Nine impenetrable particles of unequal masses

Point particles of masses 1, 3, 1, 2, 1, 2, 3, 3 and 2 keep that order in a hard box of length 1. H = −Σ(1/mᵢ)∂ᵢ², and ψ vanishes at every contact, so this is a billiard in a 9-simplex. Bound its ground energy E, in units of π².

Bounds are rounded outwards (lower ones down, upper ones up). Percentages come from the printed bounds.

Equal masses m are free fermions with E = 285/m, and adding mass lowers E, so 95 ≤ E ≤ 285.

Let s₀, …, s₉ be the gaps. Their product φ is positive, and its local energy Hφ/φ, whose minimum is a lower bound (Barta), is 2/(s₀s₁) + 2/(3s₁s₂) + 2/(s₂s₃) + 1/(s₃s₄) + 2/(s₄s₅) + 1/(s₅s₆) + 2/(3s₆s₇) + 2/(3s₇s₈) + 1/(s₈s₉). Apply AM–GM with the weights (8, 2, 7, 3, 6, 4, 4, 3, 6)/43. The resulting monomial is least at s = (8, 10, 9, 10, 9, 10, 8, 7, 9, 6)/86, so π²E ≥ 8×43³/(6¹⁷·7¹⁴·8²⁸·9³⁰·10³⁰·12¹⁰)^(1/43), or E ≥ 105.6.

Dropping the kinetic energy of every (k + 1)-th particle turns it into a wall that may stand anywhere. A block between walls costs e/length², and by Hölder the blocks together cost at least (Σ∛e)³. Unequal blocks are triangles and tetrahedra, certified by finite elements. Their e and all cube roots are rounded down.

k | frozen particles | blocks' masses and e | cost
1 | 1, 3, 5, 7, 9 | (3) 1/3; (2) 1/2; (2) 1/2; (3) 1/3 | (0.693 + 0.793 + 0.793 + 0.693)³ ≥ 26.25
1 | 2, 4, 6, 8 | (1) 1; (1) 1; (1) 1; (3) 1/3; (2) 1/2 | (1 + 1 + 1 + 0.693 + 0.793)³ ≥ 90.27
2 | 1, 4, 7 | (3, 1) 3.111; (1, 2) 3.643; (3, 2) 2.062 | (1.459 + 1.538 + 1.272)³ ≥ 77.79
2 | 2, 5, 8 | (1) 1; (1, 2) 3.643; (2, 3) 2.062; (2) 1/2 | (1 + 1.538 + 1.272 + 0.793)³ ≥ 97.52
2 | 3, 6, 9 | (1, 3) 3.111; (2, 1) 3.643; (3, 3) 5/3 | (1.459 + 1.538 + 1.185)³ ≥ 73.13
3 | 1, 5, 9 | (3, 1, 2) 7.924; (2, 3, 3) 5.427 | (1.993 + 1.757)³ ≥ 52.73
3 | 2, 6 | (1) 1; (1, 2, 1) 11.72; (3, 3, 2) 5.427 | (1 + 2.271 + 1.757)³ ≥ 127.1
3 | 3, 7 | (1, 3) 3.111; (2, 1, 2) 8.892; (3, 2) 2.062 | (1.459 + 2.071 + 1.272)³ ≥ 110.7
3 | 4, 8 | (1, 3, 1) 10.83; (1, 2, 3) 8.116; (2) 1/2 | (2.212 + 2.009 + 0.793)³ ≥ 126.0

Each particle moves in k of its k + 1 rows, so E ≥ 26.25 + 90.27 ≥ 116.5, E ≥ (77.79 + 97.52 + 73.13)/2 ≥ 124.2 and E ≥ (52.73 + 127.1 + 110.7 + 126.0)/3 ≥ 138.8. From above, try Πsᵃ, with a power a for each gap.

gap | adjacent Σ1/m | a | Σ(1/m)/(2a − 1) | mean s
s₀ | 1 | 5/4 | 2/3 | 3.5/37 = 0.095
s₁ | 1 + 1/3 = 4/3 | 3/2 | 2/3 | 4/37 = 0.108
s₂ | 1/3 + 1 = 4/3 | 3/2 | 2/3 | 4/37 = 0.108
s₃ | 1 + 1/2 = 3/2 | 3/2 | 3/4 | 4/37 = 0.108
s₄ | 1/2 + 1 = 3/2 | 3/2 | 3/4 | 4/37 = 0.108
s₅ | 1 + 1/2 = 3/2 | 3/2 | 3/4 | 4/37 = 0.108
s₆ | 1/2 + 1/3 = 5/6 | 5/4 | 5/9 | 3.5/37 = 0.095
s₇ | 1/3 + 1/3 = 2/3 | 5/4 | 4/9 | 3.5/37 = 0.095
s₈ | 1/3 + 1/2 = 5/6 | 5/4 | 5/9 | 3.5/37 = 0.095
s₉ | 1/2 | 1 | 1/2 | 3/37 = 0.081

With Σ(2a + 1) = 37 and the fourth column's sum, Dirichlet's integral gives π²E ≤ 36×35×(227/36)/4. A polynomial factor improves on it:

degree | terms | E ≤ | excess over 138.8 | time
0 | 1 | 201.3 | 45% | 4 ms
1 | 10 | 200.0 | 44% | 5 ms
2 | 55 | 182.8 | 32% | 8 ms
3 | 220 | 178.9 | 29% | 50 ms

So 138.8 ≤ E ≤ 178.9, where the lower bound is that of k = 3. The last trial state has the mean gaps (0.097, 0.107, 0.109, 0.113, 0.113, 0.113, 0.093, 0.086, 0.091, 0.078).